The size of the ground state of the Tietz potential, from energies alone

In the continuum in three dimensions, H = −½∇² + V(r) in atomic units, with V(r) = −5/(r(1 + 2r)²). Without its wavefunction, bound the ground state's kinetic energy ⟨T⟩, ⟨r²⟩, ⟨1/r⟩, the density at the origin, and the polarizability α, defined by the second-order shift −½αF² under a potential Fz. Each gap is relative to the middle of its interval.

Bounds are rounded outwards (lower ones down, upper ones up), and the least transition energy Δ is rounded down. Gaps and other percentages come from the printed numbers.

Validated node counts give −2.267985 < E < −2.267984 for the ground state, and find no p level below the threshold 0. So every dipole transition costs at least Δ = 2.26798. The Thomas–Reiche–Kuhn sum Σ(Eₙ − E)|⟨n|z|0⟩|² = 0.5 then gives ⟨r²⟩ ≤ 1.5/Δ ≤ 0.66139 and ⟨T⟩ ≥ 3Δ/4 ≥ 1.7009 (Bertlmann–Martin).

For any f, the ground-state energy E(δ) of H + δf is concave in δ, with slope ⟨f⟩ at 0. So ⟨f⟩ lies between (E(δ) − E)/δ and (E − E(−δ))/δ, which need only lower bounds on E(±δ) and the upper bound on E. A numerical wavefunction was used to choose the size of δ, but any δ gives valid bounds.

For f = T, which changes the mass:
δ | E(δ) above | lower | E(−δ) above | upper | gap
0.05 | −1.9524 | 6.3 | −2.6350 | 7.4 | 16%
0.01 | −2.20104 | 6.69 | −2.33699 | 6.91 | 3.2%
0.002 | −2.254433 | 6.775 | −2.281619 | 6.818 | 0.63%

For f = r², H − δf is unbounded below, which gives no upper bound:
δ | E(δ) above | lower
1 | −2.0213 | 0.246
0.2 | −2.214103 | 0.2694
0.04 | −2.256930 | 0.2763

For f = 1/r:
δ | E(δ) above | lower | E(−δ) above | upper | gap
0.1 | −1.9099 | 3.58 | −2.6416 | 3.74 | 4.4%
0.02 | −2.195111 | 3.643 | −2.341477 | 3.675 | 0.87%
0.004 | −2.253361 | 3.6557 | −2.282634 | 3.6625 | 0.19%

For f = V′ = 5(1 + 6r)/(r²(1 + 2r)³):
δ | E(δ) above | lower | E(−δ) above | upper | gap
0.001 | −2.14190 | 126.0 | −2.40344 | 135.5 | 7.3%
0.0002 | −2.242046 | 129.6 | −2.294298 | 131.6 | 1.5%
0.00004 | −2.262767 | 130.42 | −2.273217 | 130.83 | 0.31%

From ⟨T⟩ ≤ 6.818, Heisenberg's inequality gives ⟨r²⟩ ≥ 1.125/⟨T⟩ ≥ 0.16500, and its Coulomb version gives ⟨1/r⟩ ≤ √(⟨T⟩/0.5) ≤ 3.6927. The first is exact for a Gaussian and the second for an exponential. At the uncertified true values, ⟨T⟩ ≈ 6.7964, ⟨r²⟩ ≈ 0.27838 and ⟨1/r⟩ ≈ 3.6592, these two inequalities miss by 41% and 0.76%, while the sum rule misses ⟨r²⟩ by 138% and ⟨T⟩ by 75%.

Altogether 0.2763 ≤ ⟨r²⟩ ≤ 0.66139. Since α = 2Σ|⟨n|z|0⟩|²/(Eₙ − E), Cauchy–Schwarz with the sum rule gives α ≥ ⟨r²⟩²/2.25 ≥ 0.03 (Kirkwood), and replacing each denominator by Δ gives α ≤ 2⟨r²⟩/(3Δ) ≤ 0.20. By Schwinger's identity, |ψ(0)|² = ⟨V′⟩/(2π) is between 20.756 and 20.823.

The same steps for other parameters, each with its own small δ:
- V = −5/(r(1 + r)²) has Δ = 5.6029 and 4.202 ≤ ⟨T⟩ ≤ 10.3, so 0.1092 ≤ ⟨r²⟩ ≤ 0.2678, which miss the uncertified 0.15783 by 31% and 70%. Concavity gives ⟨r²⟩ ≥ 0.1565, so 0.0108 ≤ α ≤ 0.0319.
- V = −20/(r(1 + r)²) has Δ = 142.81 and 107.1 ≤ ⟨T⟩ ≤ 197.3, so 0.005701 ≤ ⟨r²⟩ ≤ 0.01051, which miss the uncertified 0.0076985 by 26% and 37%. Concavity gives ⟨r²⟩ ≥ 0.007652, so 0.0000260 ≤ α ≤ 0.0000491.
- V = −20/(r(1 + 2r)²) has Δ = 127.8 and 95.85 ≤ ⟨T⟩ ≤ 188.9, so 0.005955 ≤ ⟨r²⟩ ≤ 0.01174, which miss the uncertified 0.0081850 by 27% and 43%. Concavity gives ⟨r²⟩ ≥ 0.008127, so 0.0000293 ≤ α ≤ 0.0000613.
- V = −60/(r(1 + r)²) has Δ = 1340.9 and 1005 ≤ ⟨T⟩ ≤ 1804, so 0.0006236 ≤ ⟨r²⟩ ≤ 0.001119, which miss the uncertified 0.00083617 by 25% and 34%. Concavity gives ⟨r²⟩ ≥ 0.0008305, so 0.000000306 ≤ α ≤ 0.000000557.
- V = −60/(r(1 + 2r)²) has Δ = 1318 and 988.5 ≤ ⟨T⟩ ≤ 1793, so 0.0006274 ≤ ⟨r²⟩ ≤ 0.001139, which miss the uncertified 0.00084382 by 26% and 35%. Concavity gives ⟨r²⟩ ≥ 0.0008380, so 0.000000312 ≤ α ≤ 0.000000577.